A three-state model of the dipole moment μ_z of thioformaldehyde, bounded by hand

Thioformaldehyde, H₂CS, is planar (yz), with C–S in that order along the twofold axis z. It has C–H = 1.10 Å, C–S = 1.61 Å and ∠HCS = 123°. Take the Coulomb Hamiltonian Ĥ of 8 electrons (16 more are frozen) in 8 orbitals: 2b₂² 7a₁² 2b₁² 3b₂² of Hartree–Fock (RHF) in cc-pVDZ, and the 4 virtual combinations closest to the STO-3G space. A is the dipole moment μ_z, Σqz over all charges q, about the centre of nuclear charge (in D).

Keep only the RHF determinant Φ and the normalized parts 2b₁² → 3b₁² of ĤΦ and 2b₁ → 3b₁ of AΦ. In that order, rounding defines a finite model. With rows separated by semicolons, the energy above Φ's, in 0.01 Eh, is
H = [0, 12, 0; 12, 59, 8; 0, 8, 39],
and A = −2.098 + 0.1B, with
B = [0, 0, 50; 0, 26, 50; 50, 50, 13].
Enclose ⟨B⟩ in the lowest eigenvector ψ of H, whose eigenvalue is E₀. Bounds are rounded outwards.

The bounds on s² and 2sΔ, and the second proof's energy U, are rounded up before they are used. Widths and the percentage come from the printed numbers.

Without its first row and column, H has Gershgorin discs that start at 59 − 8 = 51 and 39 − 8 = 31. By interlacing, its second eigenvalue is at least β = 31. The discs of B give −87 ≤ B ≤ 113. A trial vector with mean energy U and variance σ² is within an angle of ψ whose sine s obeys s² ≤ σ²/(σ² + (β − U)²). If B has mean b and variance Δ² in it, splitting ψ along and across it gives b − 2sΔ − s²(b + 87) ≤ ⟨B⟩ ≤ b + 2sΔ + s²(113 − b).

Φ itself has U = b = 0, σ² = 12² = 144 and Δ² = 50² = 2500. So s² ≤ 144/(144 + 31²) ≈ 0.131, 2sΔ ≤ 36.2, and ⟨B⟩ lies in [−48, 52].

First-order perturbation theory gives (1, −12/59, 0/39), and 20 times that rounds to v = (20, −4, 0). Then v·v = 416, Hv = (−48, 4, −32) and Bv = (0, −104, 800), so U = −976/416 ≈ −2.34615, σ² = 3344/416 − U² ≈ 2.5340, b = 416/416 ≈ 1.000 and Δ² = 650816/416 − b² ≈ 1563. So s² ≤ 2.5340/(2.5340 + 33.346²) ≈ 0.00228, 2sΔ ≤ 3.78, and ⟨B⟩ lies in [−3.0, 5.1].

Correcting each entry but the first by its residual over H_ii − U gives (20, −4 + 5.4/61.3, 32/41.3), and 5 times that rounds to v = (100, −20, 4). Then v·v = 10416, Hv = (−240, 52, −4) and Bv = (200, −320, 4052), so U = −25056/10416 ≈ −2.40552995, σ² = 60320/10416 − U² ≈ 0.0045163, b = 42608/10416 ≈ 4.091 and Δ² = 16561104/10416 − b² ≈ 1573. So s² ≤ 0.0045163/(0.0045163 + 33.406²) ≈ 4.05×10⁻⁶, 2sΔ ≤ 0.160, and ⟨B⟩ lies in [3.93, 4.26].

Correcting each entry but the first by its residual over H_ii − U gives (100, −20 − 3.9/61.4, 4 − 5.6/41.4), and 5 times that rounds to v = (500, −100, 19). Then v·v = 260361, Hv = (−1200, 252, −59) and Bv = (950, −1650, 20247), so U = −626321/260361 ≈ −2.40558686, σ² = 1506985/260361 − U² ≈ 0.0012115, b = 1024693/260361 ≈ 3.936 and Δ² = 413566009/260361 − b² ≈ 1573. So s² ≤ 0.0012115/(0.0012115 + 33.406²) ≈ 1.09×10⁻⁶, 2sΔ ≤ 0.0829, and ⟨B⟩ lies in [3.85, 4.02].

A second proof needs no gap. If H + λB − L is positive, its mean in ψ gives λ⟨B⟩ ≥ L − E₀ ≥ L − U, with U = −2.40558 from the last v. Each L is just under the lowest eigenvalue of H + λB, found numerically, at the best of 12 round λ of each sign. For λ = 0.001 and L = −2.40167 that matrix is [2.40167, 12, 0.05; 12, 61.42767, 8.05; 0.05, 8.05, 41.41467]. Eliminating from the last row up, exactly but shown rounded, leaves [2.40161, 11.990281; 11.990281, 59.862947], and finally 2.40161 − 11.990281²/59.862947 ≈ 1×10⁻⁵. All pivots are positive, so ⟨B⟩ ≥ (−2.40167 + 2.40558)/0.001 = 3.91.

For λ = −0.001 and L = −2.40966 that matrix is [2.40966, 12, −0.05; 12, 61.38366, 7.95; −0.05, 7.95, 41.39666]. Eliminating from the last row up, exactly but shown rounded, leaves [2.4096, 12.009602; 12.009602, 59.856906], and finally 2.4096 − 12.009602²/59.856906 ≈ 1×10⁻⁵. All pivots are positive, so ⟨B⟩ ≤ (−2.40966 + 2.40558)/(−0.001) = 4.08.

The overlap of the first proof's intervals is 1.9 times narrower than the second's interval. Together they put ⟨B⟩ in [3.93, 4.02], and this model's ⟨A⟩ in [−1.705, −1.696] D. Diagonalization (uncertified) gives E₀ = −2.40562, a second eigenvalue of 36.6 against β = 31, and ⟨B⟩ = 3.995, of whose size the width is 2.3%. With all ¹A₁ states of these orbitals, ⟨A⟩ would be −1.60; the bounds cover neither the truncation nor the rounding.